Sum-rule bounds on the frontier π polarizability of phenazine

Phenazine, C₁₂H₈N₂, has the SMILES c1ccc2nc3ccccc3nc2c1, whose order numbers its heavy atoms. It is held planar, with these (y, z) in Å and their images under y → −y and z → −z: C1 (−0.71, −3.57), C3 (1.42, −2.39), C4 (0.72, −1.14), N5 (1.43, 0). Hydrogens lie on the outer bisectors, with C–H = 1.09 Å. Ĥ is the Coulomb Hamiltonian of 8 of its 14 valence π electrons (86 electrons in all are frozen) in 9 orbitals: π₄² π₅² π₆² π₇² of Hartree–Fock (RHF) in 6-31G, and the lowest 5 of the 7 virtual π combinations closest to the STO-3G space. Its rounded integrals define a finite-basis problem, not the continuum one. Energies are in Eh, with totals counted from E(RHF) = −567.751 Eh. The Fock levels are π₄ −0.437, π₅ −0.355, π₆ −0.328, π₇ −0.292, π₈ 0.086 (20% each on N12 and N5), π₉ 0.177, π₁₀ 0.223, π₁₁ 0.273 (11% each on N12 and N5) and π₁₂ 0.300. Percentages are uncertified weights of orbitals on atoms and, below, of vectors in excitations i → a of the RHF determinant (only the largest are listed).

ψ is the lowest of 1368 ¹Ag states (in D₂h). An excited state n, at ω above it, has strength s = |⟨n|Z|ψ⟩|², where Z sums the electrons' coordinates. Bound α_zz = 2Σs/ω, and likewise α_yy, in atomic units, from the sums m_k = Σsωᵏ, which are expectation values in ψ, and a sharp floor under ω. Bounds are rounded outwards. Widths are taken from the printed bounds; other table entries, intermediate steps and diagnostics use unrounded values.

Z takes ψ into 1308 excited ¹B₁u states, as 45% π₆ → π₈, 36% π₇ → π₉ and 4.0% π₅ → π₁₂. The lowest (61% π₆ → π₈) has ω ≥ Δ = 0.226. Both ψ and Δ come from an untimed diagonalization, and are then verified. The sums are m₀ = 18.2090, m₁ = 6.25018, m₂ = 2.28759 and m₃ = 0.946160. Putting every ω at Δ gives Unsöld's α_zz ≤ 2m₀/Δ = 36.418/0.226 ≈ 162. The mean is a₁ = m₁/m₀ = 0.34325, so by convexity α_zz ≥ 36.418/0.34325 ≈ 106.0. With the variance b₁² = m₂/m₀ − a₁² ≈ 0.00781, the worst case is a 2×2 matrix with elements a₁, b₁ and a* that has one level at Δ. That needs a* = 0.226 + 0.00781/(0.34325 − 0.226) ≈ 0.2926, so α_zz ≤ 36.418/(0.34325 − 0.00781/0.2926) ≈ 115.1. From m₃ the true element is a₂ ≈ 0.7883, and 36.418/(0.34325 − 0.00781/0.7883) ≈ 109.2 is a lower bound again. In general the sums through m_2k fix k Lanczos steps, and α_zz = 2m₀/(a₁ − b₁²/(a₂ − b₂²/…)). As the derivatives of 1/ω alternate in sign, this is too low when cut off after a_k (Gauss), and too high when closed by the a* that puts a pole at Δ (Radau):
k | a_k | b_k | a* | α_zz ≥ | ≤ | width/middle
1 | 0.3432 | 0.08838 | 0.2926 | 106.0 | 115.1 | 8.2%
2 | 0.7883 | 0.3610 | 0.4889 | 109.2 | 111.0 | 1.6%
3 | 0.9539 | 0.4569 | 0.6750 | 109.93 | 110.39 | 0.42%
4 | 1.170 | 0.5457 | 0.8278 | 110.13 | 110.28 | 0.14%
5 | 1.356 | 0.6676 | 1.071 | 110.204 | 110.250 | 0.042%
6 | 1.593 | 0.7873 | 1.414 | 110.229 | 110.244 | 0.014%

The 6 steps take 12 ms. At k = 2, Gauss puts the rounded strengths 17.57 at 0.326 and 0.64 at 0.805, and Radau 3.00 at 0.226, 15.01 at 0.357 and 0.20 at 1.037. The uncertified spectrum's main lines are 1.22 at 0.227 (61% π₆ → π₈), 14.3 at 0.325 (60% π₇ → π₉) and 1.18 at 0.400 (64% π₆ → π₁₁). Radau's pole at Δ gives 24% of its bound, and the real level 9.7% of α_zz. The upper side has 41% of the unrounded slack. The oscillator strengths sum to 2m₁ = 12.5, against 8 active electrons, and Kirkwood's continuum formula 4m₀²/8 = 165.8 is no lower bound here: it exceeds the upper one.

Y takes ψ into 1308 excited ¹B₂u states, as 29% π₇ → π₈, 28% π₆ → π₉ and 27% π₅ → π₁₀. The lowest (85% π₇ → π₈) has ω ≥ Δ = 0.239. Here m₀ = 7.861, so α_yy ≤ 15.72/0.239 ≈ 65.8, and then:
k | a_k | b_k | a* | α_yy ≥ | ≤ | width/middle
1 | 0.3902 | 0.1043 | 0.3109 | 40.2 | 44.3 | 9.7%
2 | 0.5984 | 0.3237 | 0.6035 | 42.25 | 43.12 | 2.0%
3 | 0.7956 | 0.3506 | 0.8789 | 42.84 | 43.03 | 0.44%
4 | 1.189 | 0.4598 | 0.9208 | 42.966 | 43.003 | 0.086%

By each table's last row, the difference α_zz − α_yy lies in [67.226, 67.278], and its sign is settled at k = 1. At a frequency ν < 0.226, 2/ω becomes 1/(ω − ν) + 1/(ω + ν). At k = 6, the ν² coefficient of α_zz lies in [1094.1, 1098.5], and α_zz(ν) in:
ν | k = 1 | k = 2 | k = 6
0.068 | [110, 123] | [114.1, 116.8] | [115.558, 115.602]
0.14 | [127, 159] | [133.5, 142.8] | [137.69, 138.16]
0.2 | [160, 344] | [174, 246] | [192, 206]